Eight protons and nine neutrons in the 0g9/2 shell with a Gaussian force: bounds on the lowest I = 15/2, T = 1/2 level

Eight protons and nine neutrons occupy one j = 9/2 orbit, a finite basis of 20 states, as in the simplest model of ⁹⁷Cd on a ⁸⁰Zr core. In MeV,
H = −2 n₀ − 1.68 n₁ − 1.28 n₂ − 0.97 n₃ − 0.77 n₄ − 0.66 n₅ − 0.59 n₆ − 0.61 n₇ − 0.58 n₈ − 1.29 n₉,
where n_J counts the pairs of angular momentum J = 0, …, 9 (isospin 1 for even J, 0 for odd). The pair energies come, scaled and rounded, from an attraction ∝ exp(−r²/μ²) that is the same in all partial waves, with μ = 1 in units of the oscillator length. Bound E, the lowest of the two levels with total spin I = 15/2 and isospin T = 1/2.

Bounds are rounded outwards (lower ones down, upper ones up), and the certificate's collected terms down. Gaps and percentages come from the printed numbers.

⟨H⟩ depends only on the mean n_J ≥ 0, so minimizing it under any conditions that every state obeys bounds E from below. There are 17·16/2 = 136 pairs, so E ≥ 136·(−2) = −272. Written as a sum over pairs, T² fixes Y = n₀ + n₂ + n₄ + n₆ + n₈ at T(T + 1)/2 + 3·17·15/8 = 96. Likewise I² fixes X = 2 n₁ + 6 n₂ + 12 n₃ + 20 n₄ + 30 n₅ + 42 n₆ + 56 n₇ + 72 n₈ + 90 n₉ at I(I + 1) + 17·15·j(j + 1) = 255/4 + 25245/4 = 6375. These sum rules give −188.88, at n₀ ≈ 57.46, n₈ = 925/24 and n₉ = 40.

The square of the rank-k multipole operator (k = 2, …, 9) can't be negative. Recoupled into pairs, it is G_k = 17 + 2 Σ R_k(J) n_J ≥ 0, with R_k(J) = −10(−1)^J{9/2 9/2 J; 9/2 9/2 k} (a 6j symbol). The isovector one (k ≥ 1) is G′_k = 51 + 2 (Σ_(J even) − 3 Σ_(J odd)) R_k(J) n_J ≥ 0. The three holes form pairs too. In a channel of w = 2J + 1 (singlet) or 3(2J + 1) (triplet) states, reordering the operators counts h_J = n_J + w(1 − 2·17/20) ≥ 0 of them, so n₀ ≥ 21/10, n₁ ≥ 21/10, n₂ ≥ 21/2, n₃ ≥ 49/10, n₄ ≥ 189/10, n₅ ≥ 77/10, n₆ ≥ 273/10, n₇ ≥ 21/2, n₈ ≥ 357/10 and n₉ ≥ 133/10. The SO(5) quasi-spin Casimir gives n₀ = [(17 − v)(9 − v)/4 + t(t + 1) − 3/4]/10 at seniority v and reduced isospin t. State counting allows (v, t) = (3, 1/2), so n₀ = 21/10.

Of these 28 inequalities the minimum violates 17. Each step imposes the violated one that raises the bound most. Only the closest runners-up are named, and bounds come from the unrounded minima.
1. G′₉ = 51 − (92378 n₀ + 226746 n₁ + 50388 n₂ + 81396 n₃ + 11628 n₄ + 11628 n₅ + 969 n₆ + 513 n₇ + 19 n₈ + 3 n₉)/46189 is −63.9 there. Imposing G′₉ ≥ 0 gives E ≥ −144.09, at n₀ ≈ 18.75, n₄ ≈ 53.60, n₈ ≈ 23.65 and n₉ = 40. In its place, G₃ (which was −112) would give −152.17, n₀ ≤ 21/10 would give −152.54 and G₉ (which was −98) would give −156.58.
2. G′₁ = 51 − (198 n₀ − 570 n₁ + 174 n₂ − 450 n₃ + 118 n₄ − 234 n₅ + 30 n₆ + 78 n₇ − 90 n₈ + 486 n₉)/99 is −225 there. Imposing G′₁ ≥ 0 gives E ≥ −124.99, at n₀ ≈ 19.29, n₄ ≈ 26.05, n₅ ≈ 23.23, n₈ ≈ 50.66 and n₉ ≈ 16.77. In its place, G₉ (which was −34) would give −128.13, G′₃ (which was −37) would give −135.32 and n₈ ≥ 357/10 would give −135.57.
3. G′₃ = 51 − (6006 n₀ − 13650 n₁ + 2093 n₂ + 1665 n₃ − 2429 n₄ + 8127 n₅ − 1120 n₆ − 4704 n₇ + 2940 n₈ + 5292 n₉)/3003 is −109 there. Imposing G′₃ ≥ 0 gives E ≥ −118.00, at n₀ ≈ 21.70, n₄ ≈ 22.71, n₅ ≈ 6.08, n₇ ≈ 30.27, n₈ ≈ 51.59 and n₉ ≈ 3.66. In its place, G₉ (which was −26) would give −118.06.
4. Imposing n₀ ≤ 21/10 gives E ≥ −114.70, at n₀ = 21/10, n₁ ≈ 0.957, n₃ ≈ 16.76, n₄ ≈ 49.85, n₇ ≈ 0.0663, n₈ ≈ 44.05 and n₉ ≈ 22.22. In its place, G′₅ (which was −82) would give −115.47.
5. G₄ = 17 + (2574 n₀ + 1534 n₁ + 39 n₂ − 1041 n₃ − 1051 n₄ − 51 n₅ + 984 n₆ + 664 n₇ − 1116 n₈ + 324 n₉)/1287 is −64.5 there. Imposing G₄ ≥ 0 gives E ≥ −113.77, at n₀ = 21/10, n₂ ≈ 21.25, n₃ ≈ 11.74, n₄ ≈ 8.96, n₆ ≈ 24.13, n₇ ≈ 14.06, n₈ ≈ 39.57 and n₉ ≈ 14.20. In its place, n₅ ≥ 77/10 would give −113.93.
6. Imposing n₅ ≥ 77/10 gives E ≥ −113.15, at n₀ = 21/10, n₁ ≈ 2.43, n₂ ≈ 27.97, n₄ ≈ 7.61, n₅ = 77/10, n₆ ≈ 11.67, n₇ ≈ 21.11, n₈ ≈ 46.64 and n₉ ≈ 8.76. In its place, G₆ (which was −16) would give −113.31.
7. Imposing n₆ ≥ 273/10 gives E ≥ −113.13, at n₀ = 21/10, n₁ ≈ 3.58, n₂ ≈ 9.63, n₃ ≈ 6.03, n₄ ≈ 21.87, n₅ = 77/10, n₆ = 273/10, n₇ ≈ 4.29, n₈ ≈ 35.10 and n₉ ≈ 18.39. In its place, n₃ ≥ 49/10 would give −113.14.
8. Imposing n₇ ≥ 21/2 gives E ≥ −112.99, at n₀ = 21/10, n₁ ≈ 3.16, n₂ ≈ 17.33, n₃ ≈ 3.81, n₄ ≈ 12.10, n₅ = 77/10, n₆ = 273/10, n₇ = 21/2, n₈ ≈ 37.17 and n₉ ≈ 14.84. In its place, G′₂ (which was −37) would give −113.02.
9. G₃ = 17 − (6006 n₀ + 4550 n₁ + 2093 n₂ − 555 n₃ − 2429 n₄ − 2709 n₅ − 1120 n₆ + 1568 n₇ + 2940 n₈ − 1764 n₉)/3003 is −9.60 there. Imposing G₃ ≥ 0 gives E ≥ −111.38, at n₀ = 21/10, n₁ ≈ 4.79, n₂ ≈ 11.15, n₃ ≈ 1.96, n₄ ≈ 19.95, n₅ = 77/10, n₆ = 273/10, n₇ = 21/2, n₈ ≈ 35.50 and n₉ ≈ 15.05. In its place, n₄ ≥ 189/10 would give −111.60.
10. Imposing n₃ ≥ 49/10 gives E ≥ −110.42, at n₀ = 21/10, n₁ ≈ 2.19, n₂ ≈ 13.31, n₃ = 49/10, n₄ ≈ 17.21, n₅ = 77/10, n₆ = 273/10, n₇ = 21/2, n₈ ≈ 36.08 and n₉ ≈ 14.71. In its place, n₈ ≥ 357/10 would give −111.14.
11. Imposing n₄ ≥ 189/10 gives E ≥ −109.81, at n₀ = 21/10, n₁ ≈ 2.19, n₂ ≈ 11.97, n₃ = 49/10, n₄ = 189/10, n₅ = 77/10, n₆ = 273/10, n₇ = 21/2, n₈ ≈ 35.73 and n₉ ≈ 14.71. In its place, G₆ (which was −1.0) would give −110.18.
Now all 28 hold, and G′₉, G′₃, G₄ and G₃ are no longer tight. For a certificate, subtract the conditions with rounded multipliers, collect terms, and give all 136 pairs the lowest coefficient:
H ≥ H − 0.038203 G′₁ − 0.65636 (21/10 − n₀) − 0.89591 h₅ − 0.30818 h₆ − 0.83068 h₇ − 0.66568 h₃ − 0.36152 h₄ − 0.65085 (Y − 96) − 0.0090625 (X − 6375)
≥ 151.05684 − 1.91809 n₀ − 1.91809 n₁ − 1.91809 n₂ − 1.91808 n₃ − 1.91809 n₄ − 1.91809 n₅ − 1.91808 n₆ − 1.91809 n₇ − 1.91808 n₈ − 1.91809 n₉
≥ 151.05684 − 136·1.91809 ≥ −109.81.
Leaving out one group at a time, the linear program falls to −112.05 without the hole pairs, to −110.69 without seniority and to −109.82 without the G′_k, and can spare the even-rank G_k or the odd-rank G_k.

Trial states in this sector bound E from above. The best I = 15/2, T = 1/2 vector in 12 determinants (20 ms), with n_J ≈ 2.10, 2.10, 10.50, 5.17, 20.04, 7.94, 27.64, 10.50, 35.72, 14.29, gives E ≤ −108.71. (A state of greatest G₂ does as well, to two decimals.) The best vector's excess of 1.10 MeV over −109.81 comes from the certificate's terms (multiplier times value in the unrounded state), led by 0.36152·1.14 for h₄ (37%), 0.89591·0.237 for h₅ (19%), 0.66568·0.272 for h₃ (16%), 0.038203·4.51 for G′₁ (16%) and 0.30818·0.336 for h₆ (9%). The other 3% is rounding and smaller terms.

For O of the form a†a†a† (T1) or a†a†a (T2), the three-body terms of O†O + OO† ≥ 0 cancel, which leaves 49 matrix conditions on the n_J, of size ≤ 10. Step 11 violates four, above all T2 at rank 9/2 and isospin 1/2. With all 49, a minimum (uncertified) has n_J ≈ 2.10, 2.26, 11.88, 4.90, 18.90, 7.70, 27.30, 10.50, 35.82, 14.64.
conditions | E ≥ | gap | time
sum rules | −188.88 | 5646% | <1 ms
linear program | −109.81 | 77% | 3 ms
+ T1 | −109.81 | 77% | 20 ms
+ T2 | −109.77 | 75% | 70 ms
Gaps to the upper bound are shares of the 1.42 MeV spread of the pair energies. So −109.77 ≤ E ≤ −108.71 MeV, with the lower bound from the T2 row, whose own certificate isn't printed.

For 17 nucleons and I = 15/2, each isospin has its own value of Y, and so its own two lower bounds and upper bound:
T | levels | linear program | + T1, T2 | E ≤
1/2 | 2 | −109.81 | −109.77 | −108.71
3/2 | 1 | −108.50 | −108.44 | −107.76
This proves that T = 1/2 lies lowest, by at least 0.27 MeV.